Effective mass along ∇x from the ground state's density, in a hexagonal lattice with space group P6₃/mmc

In the infinite continuum, H = −∇² + (∇²√ρ)/√ρ has ground state √ρ, where

ρ = 1 − 0.25 C₁
C₁ = [sin x − sin y − sin(x − y)] sin z

The coordinates are the phases of the reciprocal basis vectors, in which ∇² = ∂x² + ∂x∂y + ∂y² + 1.5∂z². For small k along ∇x the lowest band is φ|k|². Bound φ = m/m*, which is also a mean-field condensate's superfluid fraction at this density.

Bounds are rounded outwards (lower ones down, upper ones up). Percentages come from the printed numbers.

For periodic u, the state √ρ exp(iκ(x + u)) has energy κ²J, where J = ⟨ρ|∇(x + u)|²⟩ is a mean over the cell. The best u is exact to order κ², so φ = min J. Subdividing the cell proves 0.35 ≤ ρ ≤ 1.65, so φ ≥ 0.35. By Cauchy–Schwarz, any conserved current also gives a lower bound. A uniform one gives φ ≥ 1/⟨1/ρ⟩ ≥ 0.94. At fixed x, ρ averages to 1, so no u(x) improves on φ ≤ 1.

Any u has a residual r = ∇·ρ∇(x + u), and correcting it would lower J by exactly ⟨r (−∇·ρ∇)⁻¹ r⟩. Replacing ρ there by its extremes puts the minimum between J − R/0.35 and J − R/1.65, where R = ⟨r (−∇²)⁻¹ r⟩. These twelve waves are needed, with −∇²f = tf:

wave | t | mean square
f₁ = cos x sin z | 2.5 | 1/4
f₂ = cos y sin z + cos(x − y) sin z | 2.5 | 1/2
f₃ = sin x | 1 | 1/2
f₄ = sin y + sin(x − y) | 1 | 1
f₅ = sin(2x − y) + sin(x + y) | 3 | 1
f₆ = sin 2x | 4 | 1/2
f₇ = sin 2y + sin(2x − 2y) | 4 | 1
f₈ = sin x cos 2z | 7 | 1/4
f₉ = sin y cos 2z + sin(x − y) cos 2z | 7 | 1/2
f₁₀ = sin(2x − y) cos 2z + sin(x + y) cos 2z | 9 | 1/2
f₁₁ = sin 2x cos 2z | 10 | 1/4
f₁₂ = sin 2y cos 2z + sin(2x − 2y) cos 2z | 10 | 1/2

∇x·∇C₁ = f₁ − 0.5 f₂. So u = 0 has r = −0.25 f₁ + 0.125 f₂ and R = 0.25²×(1/4)/2.5 + 0.125²×(1/2)/2.5 ≈ 0.009375, giving 0.9732 ≤ φ ≤ 0.9944. Next vary u in f₁ and f₂.

−∇·(C₁∇f₁) = (1/8) f₄ − (3/8) f₅ + (1/2) f₆ − (7/8) f₉ + (9/8) f₁₀ − (5/4) f₁₁
−∇·(C₁∇f₂) = −(1/4) f₃ + (1/8) f₄ + (3/8) f₅ − (1/2) f₇ + (7/4) f₈ − (7/8) f₉ − (9/8) f₁₀ + (5/4) f₁₂

With coefficients c₁ and c₂, J = 1 + 0.125 c₁ − 0.125 c₂ + 0.625 c₁² + 1.25 c₂². Near its minimum, u = −0.1 f₁ + 0.05 f₂ has J ≈ 0.990625 and
r = −0.003125 f₃ − 0.0015625 f₄ + 0.0140625 f₅ − 0.0125 f₆ − 0.00625 f₇ + 0.021875 f₈ + 0.0109375 f₉ − 0.0421875 f₁₀ + 0.03125 f₁₁ + 0.015625 f₁₂.
Then R ≈ 0.00026367 (its largest parts being 38% from f₁₀, 25% from f₅ and 9.3% from f₁₁), so 0.98987 ≤ φ ≤ 0.99047. The best u has the symmetry of ∇x·∇ρ, and all such waves up to a cutoff give:

symmetrized waves in u | J ≤ | φ ≥ | φ ≤ | width/(1 − φ) | time
5 with t ≤ 2.5 | 0.99062 | 0.98988 | 0.99047 | 6.1% | 1 ms
12 with t ≤ 5.5 | 0.99052 | 0.99003 | 0.99042 | 4.0% | 0.9 ms
27 with t ≤ 10.5 | 0.990340 | 0.990316 | 0.990335 | 0.20% | 1 ms
65 with t ≤ 20.5 | 0.9903303 | 0.9903282 | 0.9903298 | 0.017% | 2 ms
144 with t ≤ 37.5 | 0.99032944 | 0.99032931 | 0.99032942 | 0.0011% | 4 ms

So 1.00976501 ≤ m*/m ≤ 1.00976513. Second order in ρ − 1 gives 1 − 0.009375, which is provably too high, by about 3.1% of 1 − φ. Along ∇z, φ lies in [0.97048, 0.97049], so that direction is heavier.

Changing the modulation gives:

ρ | second order | certified φ
1 − 0.125 C₁ | 0.99766 | [0.99763, 0.99764]